A band-filling lower bound for the Kondo lattice model on the lattice of corner-sharing octahedra at n = 1

Spin-½ electrons move on an infinite three-dimensional lattice with sites A, B and C in each cell. Each site i also has a localized spin ½, labelled i′. Each cell's bonds, with the far end's cell offset in brackets, are A–B, A–C, B–C, A–B(1,0,0), A–C(1,0,0), B–A(0,1,0), B–C(0,1,0), C–A(0,0,1), C–B(0,0,1), A–C(1,0,−1), A–B(1,−1,0), B–C(0,1,−1). Each site has eight bonds.

  H = −Σ_bonds t T_ij + Σ_sites J_K S_i·S_i′,

with T_ij = Σ_σ (c†_iσ c_jσ + h.c.), n_i = n_i↑ + n_i↓ and S_i the spin at i. Here t = 1 and J_K = 4. There is n = 1 electron per site, and e is the ground-state energy per site. How well does Pauli's principle for composite fermions bound e?

Bounds are rounded outwards (lower ones down, upper ones up). Gaps and percentages come from the printed numbers.

All sites are equivalent, so a ground state averaged over lattice symmetries and spin rotations has ⟨n_iσ⟩ = 1/2. Let F_i = (S_i′·σ)c_i, with σ the Pauli matrices, and y = S_i·S_i′. Summed over spin, c†F = 2y and F†F = (3/4)n_i − 2y. The mean anticommutators are 1 for c and 3/4 − 2⟨y⟩ for F, with no cross term, and ⟨y⟩ ≥ −3/4 makes the latter at most 9/4. For any μ and λ, H − (μ − 3λ/4)N is a quadratic form in (c, F), and each level ε of the hopping matrix gives it the block [[ε − μ, 1 + λ/2], [1 + λ/2, λ]]. Since 0 ≤ A†A ≤ {A, A†} for any sum A of these operators, the matching block of occupations lies between 0 and diag(1, 9/4). Its least energy f is the sum of the negative eigenvalues of that diagonal matrix times the form's block. They solve E² − τE + D = 0, with τ the product's trace and D its determinant. With both spins,
  e ≥ μ − 0.75λ + 2 avg f(ε),
where avg is the mean over the levels.

At wave vector k the levels solve ε³ − (12 + 8 cos k₁ + 8 cos k₂ + 8 cos k₃ + 2 cos(k₁ + k₂) + 2 cos(k₁ + k₃) + 2 cos(k₁ − k₃) + 2 cos(k₁ − k₂) + 2 cos(k₂ + k₃) + 2 cos(k₂ − k₃))ε + 16 + 16 cos k₁ + 16 cos k₂ + 16 cos k₃ + 8 cos(k₁ + k₂) + 8 cos(k₁ + k₃) + 8 cos(k₁ − k₃) + 8 cos(k₁ − k₂) + 8 cos(k₂ + k₃) + 8 cos(k₂ − k₃) + 4 cos(k₁ + k₂ + k₃) + 4 cos(k₁ + k₂ − k₃) + 4 cos(k₁ − k₂ + k₃) + 4 cos(k₁ − k₂ − k₃) = 0. Let w sum the products of t over the walks of j steps from A to each site. By j:
    1: 1 on B(0,−1,0), C(0,0,−1), B, C, B(1,−1,0), C(1,0,−1), B(1,0,0), C(1,0,0). Σw² = 8.
    2: 8 on A; 4 on A(−1,0,0), A(1,0,0); 2 on 12 sites; 1 on 24 sites. Σw² = 168.
    3: 21 on 8 sites; 16 on A; 8 on 6 sites; 6 on 16 sites; 5 on 16 sites; 4 on 12 sites; 2 on 8 sites; 1 on 40 sites. Σw² = 5408.
    4: 168 on A; 104 on A(−1,0,0), A(1,0,0); 90 on 8 sites; 76 on 4 sites; 51 on 16 sites; 46 on 8 sites; 28 on 4 sites; 24 on 16 sites; 20 on A(−2,0,0), A(2,0,0); 16 on 8 sites; 13 on 32 sites; 10 on 4 sites; 8 on 8 sites; 6 on 32 sites; 3 on 16 sites; 2 on 16 sites; 1 on 56 sites. Σw² = 219240.
    5: 720 on A; 676 on 8 sites; 456 on A(−1,0,0), A(1,0,0); 432 on 4 sites; 344 on 16 sites; 272 on 8 sites; 256 on 4 sites; 252 on 16 sites; 160 on 8 sites; 118 on 32 sites; 96 on A(−2,0,0), A(2,0,0); 89 on 8 sites; 72 on 4 sites; 56 on 24 sites; 44 on 8 sites; 40 on 8 sites; 36 on 16 sites; 32 on 8 sites; 28 on 16 sites; 24 on 16 sites; 17 on 32 sites; 10 on 32 sites; 9 on 16 sites; 8 on 8 sites; 4 on 36 sites; 2 on 40 sites; 1 on 40 sites. Σw² = 10022208.
The moment M_j = avg ε^j is (−1)^j w at the start, and M_2j = Σw². These and longer walks give M_1 = 0, M_2 = 8, M_3 = −16, M_4 = 168, M_5 = −720, M_6 = 5408, M_7 = −31360 and M_8 = 219240.

A site's |t| add up to 8, so x = ε/8 lies in [−1, 1], and any polynomial p(x) ≤ f there gives a bound. It suffices that p ≤ 0, p ≤ τ and p² − τp + D ≥ 0, which exact root isolation confirms. The mean of x^j is M_j/8^j, shown rounded where it is long.
  μ = −0.7, λ = 0.3: τ = ε + 1.375, D = 0.675ε − 2.503125, p = −3.629x² + 3.977x − 1.09, and −0.925 + 2(−1.09 − 3.629 × 0.125) gives e ≥ −4.0123.
  μ = −0.4, λ = 0.4: τ = ε + 1.3, D = 0.9ε − 2.88, p = 0.233x⁴ − 1.355x³ − 3.788x² + 4.577x − 1.189, and −0.7 + 2(−1.189 − 3.788 × 0.125 − 1.355 × (−0.031250) + 0.233 × 21/512) gives e ≥ −3.9212.
  μ = −0.4, λ = 0.4: τ = ε + 1.3, D = 0.9ε − 2.88, p = −1.397x⁶ − 0.617x⁵ + 1.343x⁴ − 1.104x³ − 4.027x² + 4.552x − 1.175, and −0.7 + 2(−1.175 − 4.027 × 0.125 − 1.104 × (−0.031250) + 1.343 × 21/512 − 0.617 × (−0.021973) − 1.397 × 0.020630) gives e ≥ −3.9082.
For the last, with each entry rounded from its exact value:
ε | τ | D | roots | f | p
−8 | −6.700 | −10.080 | −7.965, 1.265 | −7.965 | −8.087
−6 | −4.700 | −8.280 | −6.065, 1.365 | −6.065 | −6.066
−4 | −2.700 | −6.480 | −4.231, 1.531 | −4.231 | −4.238
−2 | −0.700 | −4.680 | −2.541, 1.841 | −2.541 | −2.542
0 | 1.300 | −2.880 | −1.167, 2.467 | −1.167 | −1.175
2 | 3.300 | −1.080 | −0.300, 3.600 | −0.300 | −0.302
4 | 5.300 | 0.720 | 0.140, 5.160 | 0 | −0.001
6 | 7.300 | 2.520 | 0.363, 6.937 | 0 | −0.462
8 | 9.300 | 4.320 | 0.490, 8.810 | 0 | −2.425

Upper bounds come from trial states. Uncorrelated sites, filled at random so as to minimize just the on-site terms, have energy −3. A Fermi sea among frozen local spins in a doubled cell (hardly any net spin, densities that differ by up to 0.07 on equivalent sites) gives e ≤ −2.4368. Separate rods holding 1/2 of the bonds, in matrix-product states of bond dimension 120, give e ≤ −3.3298. A gap is the distance from a lower bound to −3.3298, relative to the energy −3 + 3.3298 = 0.3298 gained over the uncorrelated sites.

Higher degrees use longer walks:
highest degree allowed | μ | λ | lower bound | gap | seconds
2 | −0.7 | 0.3 | −4.0123 | 207% | 0.2
4 | −0.4 | 0.4 | −3.9212 | 179% | 0.1
6 | −0.4 | 0.4 | −3.9082 | 175% | 0.2
8 | −0.41 | 0.35 | −3.8911 | 170% | 0.3
12 | −0.39 | 0.35 | −3.8896 | 170% | 0.4
16 | −0.38 | 0.34 | −3.8893 | 170% | 0.7
24 | −0.39 | 0.35 | −3.8891 | 170% | 3

Bounding the two parts of H separately gives −2.2479 for the free band (at degree 24) and −3 for the on-site term, or −5.2479 together, a gap of 582%. The table's last row closes 71% of that. With λ = 0, which leaves out the identity for F†F, degree 24 gives −3.9767 in place of −3.8891.

Anderson's bound instead spreads one cell of H − μN over equivalent terms of an operator h on the sites A011 B101 C110 A111, numbered from 1, and takes its lowest level over all particle numbers. Sites are named by position, so B100 is site B of cell (1,0,0). The best weights, at μ = 0.46, round to
  h = −8.51(T_12 + T_13 + T_24 + T_34)/4 − 3.49 T_23 + 0.21(S_1·S_1′ + S_4·S_4′)/2 + 11.79(S_2·S_2′ + S_3·S_3′)/2 − 0.04(n_1 + n_4)/2 − 1.34(n_2 + n_3)/2.
With 0, 1, 2, … electrons the lowest levels are about 0.00, −9.54, −15.36, −15.438, −15.457, −15.40, −14.27, −9.34, −2.76. The proved minimum gives e ≥ [−15.4573 + 0.46 × 3]/3 ≥ −4.6925.
Below, n varies, and new upper bounds are from mean-field states.
n | separate parts | degree 24 | cluster | upper bound
1/4 | −2.0930 | −1.7304 | −2.4571 | −1.3941
1/2 | −3.5937 | −2.7877 | −4.1871 | −2.1660
3/4 | −4.5613 | −3.4806 | −4.6844 | −2.4955
1 | −5.2479 | −3.8891 | −4.6925 | −3.3298
The cluster never beats the degree-24 bound here.

Result: −3.8891 ≤ e ≤ −3.3298, a gap of 170%. The lower bound comes from band filling at degree 24, by a separate certificate that is not shown.